Eight strictly correlated electrons in a dome-shaped cloud

In continuous three-dimensional space, eight electrons have a density ρ ∝ (1 − r²/4)³ for r < 2. Pairs at distance d repel with w = 1/d. V is the least mean repulsion of any plan, a joint distribution of the 8 positions with density ρ.

Bounds on V and on integrals are rounded outwards (lower ones down, upper ones up), and percentages come from the printed numbers unless stated otherwise. The tangent's constant term is rounded down.

For a closed-form bound, project each position stereographically to a unit vector X in four dimensions, with r = 0.95 on the equator. Then 1/d = cc′/|X − X′| for c² = 1.9/(0.9025 + r²). By its tangent in |X − X′|² near 1.5², 1/|X − X′| is at least 0.7037 + 0.2963 X·X′. The pair sums are squares of Σc and ΣcX less self-terms, and a mean square is at least the squared mean. With ∫ρc ≥ 8.170, ∫ρc² ≤ 8.595 and |∫ρcX| ≥ 0.66, this gives V ≥ ½[0.7037(8.170² − 8.595) + 0.2963(0.66² − 8.595)] ≥ 19.2.

Upper bounds. The mean number N(r) within r is 1, 2, … at r = 0.560, 0.730, 0.865, 0.988, 1.11, 1.24, 1.40. Cut ρ into 1600 thin shells of equal weight, deal them into 200 equally likely configurations, optimize each one's angles and rotate it at random. Placing electrons at N(r) = t, 1 + t, 2 + t, … for 0 < t < 1 gives V ≤ 20.0164, the zigzag t, 2 − t, 2 + t, 4 − t, 4 + t, … gives 19.9570, and annealing the deal gives 19.9309 (6 s).

Lower bounds. Suppose w ≥ g = u(r) + u(r′) + Σ_{l≤L} K_l(r, r′) P_l(cos θ) at all radii and mutual angles θ, where each kernel K_l is positive semidefinite. Summed over all pairs and self-pairs, its term is a sum of squared multipole moments, which average at least those of ρ (zero for l > 0). So V ≥ 7∫ρu + ½∬ρρK₀ − ½Σ∫ρK_l(r, r). A semidefinite program finds g in 18 radial splines, and interval arithmetic checks it everywhere, lowering it slightly where needed. Gaps to the best plan are relative to its repulsion:
L | unknowns | V ≥ | gap | time | g at r = r′ = 0.99
0 | 171 | 15.1026 | 24% | 4 s | 0.505
1 | 342 | 19.2554 | 3.4% | 7 s | 0.709 + 0.288 cos θ
2 | 513 | 19.8341 | 0.49% | 8 s | 0.770 + 0.379 cos θ + 0.114 P₂
3 | 684 | 19.9032 | 0.14% | 9 s | 0.800 + 0.431 cos θ + 0.174 P₂ + 0.040 P₃
4 | 855 | 19.9033 | 0.14% | 11 s | 0.800 + 0.431 cos θ + 0.174 P₂ + 0.040 P₃
Terms of g under 0.0005 in size are left out.

So 19.9033 ≤ V ≤ 19.9309. What follows is uncertified. In the best plan, multipole fluctuations account for 4% of the unrounded gap (l = 0), 15% (l = 1), 19% (l = 2) and 6% (l = 3). The rest is any other l, w − g on the plan's pairs, and discretization.

The bound's derivative approximates the Kantorovich potential v = δV/δρ; a trap −v would balance the repulsion. The last three columns are averages over the best plan, for an electron at r and for the count within r:
r | N(r) | ρ | v − v(1.6) | r² × outward force | distance to nearest neighbour | count's variance
0.32 | 0.21 | 1.4 | 3.20 | 0.16 | 1.1 | 0.16
0.47 | 0.62 | 1.3 | 2.91 | 0.51 | 0.98 | 0.24
0.63 | 1.37 | 1.1 | 2.50 | 1.07 | 0.98 | 0.27
0.75 | 2.14 | 0.99 | 2.17 | 1.57 | 1.0 | 0.90
0.85 | 2.88 | 0.86 | 1.88 | 2.03 | 1.2 | 1.87
0.94 | 3.61 | 0.74 | 1.62 | 2.55 | 1.1 | 0.83
1 | 4.10 | 0.66 | 1.45 | 2.84 | 1.1 | 0.51
1.1 | 4.93 | 0.53 | 1.18 | 3.31 | 1.1 | 1.62
1.2 | 5.70 | 0.41 | 0.912 | 3.75 | 1.1 | 1.25
1.3 | 6.40 | 0.30 | 0.660 | 4.14 | 1.1 | 0.68
1.5 | 7.42 | 0.13 | 0.205 | 4.79 | 1.3 | 0.24
1.6 | 7.72 | 0.073 | 0 | 5.06 | 1.3 | 0.20

How closely the rounded series for g follow w at r = r′ = 0.99:
θ | w | L = 1 | L = 2 | L = 4
15° | 3.869 | 0.987 | 1.239 | 1.405
30° | 1.951 | 0.958 | 1.169 | 1.295
45° | 1.320 | 0.913 | 1.066 | 1.141
60° | 1.010 | 0.853 | 0.945 | 0.976
75° | 0.830 | 0.784 | 0.823 | 0.828
90° | 0.714 | 0.709 | 0.713 | 0.713
105° | 0.637 | 0.634 | 0.626 | 0.633
120° | 0.583 | 0.565 | 0.566 | 0.580
150° | 0.523 | 0.460 | 0.513 | 0.523
180° | 0.505 | 0.421 | 0.505 | 0.503

Each program's dual is a relaxed pair distribution. In any plan 8 + 2⟨Σ_{i<j} P_l(cos θ)⟩ is a mean square, but these distributions need to keep it nonnegative only for l ≤ L:
l | L = 1 | L = 2 | L = 4 | plan
1 | 0.2 | 0.2 | 0.3 | 0.2
2 | −16 | 0.4 | 0.7 | 0.6
3 | 18 | −9 | 0.6 | 0.6
4 | 22 | 32 | 18 | 18
5 | −1.9 | 1.1 | 9 | 5
6 | 0.8 | 13 | 11 | 14

Some of the plan's configurations, as radii and angles from the outermost, with their repulsion before rounding:
1.3 at 0°, 1.1 at 110°, 1.1 at 90°, 1.1 at 90°, 0.93 at 88°, 0.92 at 88°, 0.89 at 171°, 0.25 at 40°: repulsion 20.4
1.6 at 0°, 1.0 at 93°, 0.99 at 93°, 0.98 at 94°, 0.98 at 94°, 0.97 at 94°, 0.85 at 180°, 0.37 at 1°: repulsion 20.3
1.7 at 0°, 1.3 at 122°, 1.3 at 122°, 1.1 at 105°, 0.87 at 75°, 0.68 at 58°, 0.68 at 57°, 0.44 at 177°: repulsion 19.6
1.6 at 0°, 1.4 at 126°, 1.3 at 115°, 1.1 at 103°, 0.87 at 77°, 0.71 at 65°, 0.58 at 53°, 0.49 at 178°: repulsion 19.7
1.4 at 0°, 1.3 at 115°, 1.3 at 113°, 1.3 at 112°, 0.72 at 68°, 0.70 at 68°, 0.67 at 65°, 0.54 at 180°: repulsion 19.8